The low levels of Li₂H₂⁷⁺ as an evenly spaced chain

Nuclei 1–4, of charges 1, 3, 3, 1, are fixed on the z axis at 0, 0.6, 1.2 and 1.8. An electron in ℝ³, at distances r₁, …, r₄ from them, has H = −½Δ − 1/r₁ − 3/r₂ − 3/r₃ − 1/r₄ in atomic units. Which levels lie below −3.38, and in what order?

Bounds are rounded outwards (lower ones down, upper ones up). Gaps come from the printed bounds.

The point group D∞h makes the sites within {1,4} and {2,3} equivalent. Sectors with axial angular momentum 0, 1, 2 are σ, π, δ, and g or u is the parity; πu and πg are 2-fold. The second level of σg is called 2σg. One s orbital on each of the 4 sites spans 2×σg and 2×σu, and the 12 p orbitals span 2×σg, 2×σu, 2×πu and 2×πg.

The table gives the distances Rᵢⱼ and, from their unrounded values, the potential of the other charges Zⱼ and ⟨H⟩ (rounded up) in each nucleus's own 1s orbital.
site | to 1 | to 2 | to 3 | to 4 | Σ Zⱼ/Rᵢⱼ | 1s energy
1 | 0 | 0.6 | 1.2 | 1.8 | 8.06 | −5.60
2 | 0.6 | 0 | 0.6 | 1.2 | 7.50 | −11.4

By Birman–Schwinger, the levels below −(2.6)²/2 are as many as the eigenvalues above 2.6 of Σ ZᵢPᵢₙ/n, where Zᵢ is site i's charge and Pᵢₙ projects on its shell n of Sturmians (hydrogen orbitals with exponent 2.6) in the inner product of −½Δ + 3.38. Past shell N, replacing 1/n by 0 can only lower that count, and by 1/(N+1) only raise it. The larger count is finite once 8/(N+1) < 2.6, from N = 3 on. Interval arithmetic gives these numbers of levels in each sector, and of states in all:
N | σg | σu | πu | πg | others | states | time
2 | ≥1 | ≥1 | ≥1 | ≥0 | ≥0 | ≥4 | 10 ms
3 | 2–3 | 1–2 | 1 | 0–1 | 0 | 5–9 | 30 ms
4 | 3 | 1–2 | 1 | 0–1 | 0 | 6–9 | 30 ms
6 | 3 | 2 | 1 | 1 | 0 | 9 | 40 ms
Once angular momentum 3 has no level, the centrifugal term empties all higher ones. So exactly 9 states, not counting spin, lie below −3.38.

Moving the exponent from 2.6 until a count changes encloses each level E.
level | N=4 (70 ms) | N=8 (0.1 s) | N=20 (1.1 s) | functions | last gap/(−E)
1σg | [−12.91, −12.39] | [−12.776, −12.702] | [−12.7517, −12.7445] | 420 | 0.06%
2σg | [−5.36, −4.78] | [−5.223, −5.168] | [−5.2068, −5.2029] | 420 | 0.07%
3σg | [−4.13, −3.57] | [−3.992, −3.946] | [−3.9788, −3.9761] | 420 | 0.07%
1σu | [−8.86, −7.99] | [−8.65, −8.53] | [−8.6089, −8.5991] | 420 | 0.1%
2σu | [−4.2, −3.2] | [−3.88, −3.73] | [−3.827, −3.816] | 420 | 0.3%
1πu | [−5.75, −5.55] | [−5.717, −5.705] | [−5.71439, −5.71410] | 380 | 0.005%
1πg | [−3.60, −3.25] | [−3.536, −3.521] | [−3.53254, −3.53230] | 380 | 0.007%
Of 17 pairs of levels in different sectors, these columns order 14, 17 and 17. N = 20 proves 1σg < 1σu < 1πu < 2σg < 3σg < 2σu < 1πg.

The first excitation, to 1σu, costs between 4.13 and 4.16.

With all lengths times 2, N = 20 gives 1σg in [−8.729, −8.708], 1σu in [−7.600, −7.568], 1πu in [−4.31733, −4.31659], 2σg in [−4.1975, −4.1949], 3σg in [−3.546, −3.527], 2σu in [−3.756, −3.740] and 1πg in [−3.1726, −3.1715]. So on the way 3σg crosses 2σu.